A particle in a polyiamond of 25 triangles

·· ·· ·· ▼A ▲B ▼C ▲D ▼E ··
·· ▲F ▼G ▲H ▼I ▲J ▼K ▲L ▼M
▲N ▼O ▲P ▼Q ▲R ▼S ▲T ·· ··
▼U ▲V ▼W ▲X ▼Y ·· ·· ·· ··

These equilateral triangles of side 1 are joined along their common edges. Bound the lowest eigenvalue λ₁ of the continuum −∇² with hard walls. Then enclose the next levels.

Bounds are rounded outwards (lower ones down, upper ones up), and the tabulated levels μ are rounded down. Gaps and ratios come from the printed bounds.

The area is 25√3/4, so Faber–Krahn gives λ₁ ≥ 1.678. Along the three lattice directions, chord lengths ℓ are at most (4, 4, 3) in H, I, J, P, Q, R and S; (4, 3, 3) in B, F, G, O, W, X and Y; (4, 4, 2) in K. Each chord costs at least π²/ℓ², |∇ψ|² is 2/3 of the three squared derivatives' sum, and no triangle, listed or not, has a smaller Σ1/ℓ² than the first, so λ₁ ≥ (2π²/3)(1/16 + 1/16 + 1/9) ≥ 1.553.

Crouzeix–Raviart functions are linear on each triangle and match only at edge midpoints. Their lowest level μ obeys μu = 16u − 4s, where s sums u over the other edges of an edge's two triangles. By Collatz–Wielandt, the largest s/u for any positive u on the 29 inner edges bounds μ from below:

edge | u | s | s/u ≤
AB | 26 | 32 + 59 = 91 | 3.500
BC | 32 | 26 + 59 + 26 = 111 | 3.469
BI | 59 | 26 + 32 + 74 + 75 = 207 | 3.509
CD | 26 | 32 + 19 + 40 = 91 | 3.500
DE | 19 | 26 + 40 = 66 | 3.474
DK | 40 | 26 + 19 + 62 + 32 = 139 | 3.475
FG | 22 | 28 + 49 = 77 | 3.500
FO | 28 | 22 + 26 + 50 = 98 | 3.500
GH | 49 | 22 + 74 + 76 = 172 | 3.511
HI | 74 | 59 + 49 + 76 + 75 = 259 | 3.500
HQ | 76 | 49 + 74 + 71 + 73 = 267 | 3.514
IJ | 75 | 59 + 74 + 62 + 68 = 263 | 3.507
JK | 62 | 40 + 75 + 68 + 32 = 215 | 3.468
JS | 68 | 75 + 62 + 64 + 38 = 239 | 3.515
KL | 32 | 40 + 62 + 10 = 112 | 3.500
LM | 10 | 32 | 3.200
NO | 26 | 28 + 11 + 50 = 89 | 3.424
NU | 11 | 26 + 11 = 37 | 3.364
OP | 50 | 28 + 26 + 71 + 50 = 175 | 3.500
PQ | 71 | 76 + 50 + 50 + 73 = 249 | 3.508
PW | 50 | 50 + 71 + 26 + 28 = 175 | 3.500
QR | 73 | 76 + 71 + 64 + 45 = 256 | 3.507
RS | 64 | 68 + 73 + 45 + 38 = 224 | 3.500
RY | 45 | 73 + 64 + 21 = 158 | 3.512
ST | 38 | 68 + 64 = 132 | 3.474
UV | 11 | 11 + 26 = 37 | 3.364
VW | 26 | 50 + 11 + 28 = 89 | 3.424
WX | 28 | 50 + 26 + 21 = 97 | 3.465
XY | 21 | 45 + 28 = 73 | 3.477

So μ ≥ 16 − 4×239/68 = 33/17, from JS. Liu's bound 1/λ₁ ≤ 1/μ + (0.1893h)² allows for what such functions miss on triangles of side h. With h = 1 it gives λ₁ ≥ 1.814. From above, take a continuous piecewise linear ψ with these values on the lattice with h = 1/2, where dots lie on the wall:

             ·   ·   ·   ·   ·   ·   ·
               ·   2   4   3   1   ·
         ·   ·   ·   7   7   4   ·   ·   ·
       ·   6   9  11  11   6   2   0   ·
     ·   8  14  16  14   9   ·   ·   ·
   ·   7  14  17  16  10   4   ·
 ·   4  10  14  14   9   ·   ·   ·
   ·   4   7   8   6   ·
     ·   ·   ·   ·   ·

With Σψ² = 2996 and Σψψ′ = 7605 over neighbouring pairs, λ₁ ≤ 32(8988 − 7605)/(8988 + 7605) ≤ 2.668. On finer meshes, the same two methods give:

h | edges | μ | lower | upper | gap/upper | time
1/2 | 133 | 2.2716 | 2.226 | 2.659 | 16% | 8 ms
1/4 | 566 | 2.371 | 2.358 | 2.514 | 6.2% | 20 ms
1/8 | 2332 | 2.4094 | 2.406 | 2.465 | 2.4% | 40 ms
1/16 | 9464 | 2.424 | 2.423 | 2.447 | 0.98% | 0.7 s (also bounding λ₂ to λ₉)

The finest mesh also proves λ₂ ≥ ρ = 4.19. For a normalized trial state u of energy Λ < ρ and a field σ with div σ = −Λu, let η² = ∫|σ − ∇u|². Lehmann–Goerisch gives 1/λ₁ ≤ 1/Λ + ρη²/(Λ²(ρ − Λ)).

degree | triangles | η² | lower | upper Λ | gap/upper | time
2 | 100 | 0.041 | 2.369 | 2.465 | 3.9% | 20 ms
4 | 100 | 0.0105 | 2.416 | 2.4418 | 1.1% | 20 ms
2 | 196, graded | 0.0060 | 2.426 | 2.441 | 0.61% | 20 ms
4 | 292, graded | 5.0×10⁻⁵ | 2.43511 | 2.435236 | 0.0052% | 40 ms

With λ₆ ≥ 10.3 and five trial states of degree 4, the matrix form of the same bound gives:

level | Liu, h = 1/16 | lower | upper | upper over λ₁'s
2 | 4.190 | 4.21179 | 4.21214 | 1.73
3 | 6.707 | 6.72668 | 6.72697 | 2.76
4 | 7.709 | 7.73818 | 7.73888 | 3.18
5 | 9.863 | 9.8981 | 9.9033 | 4.07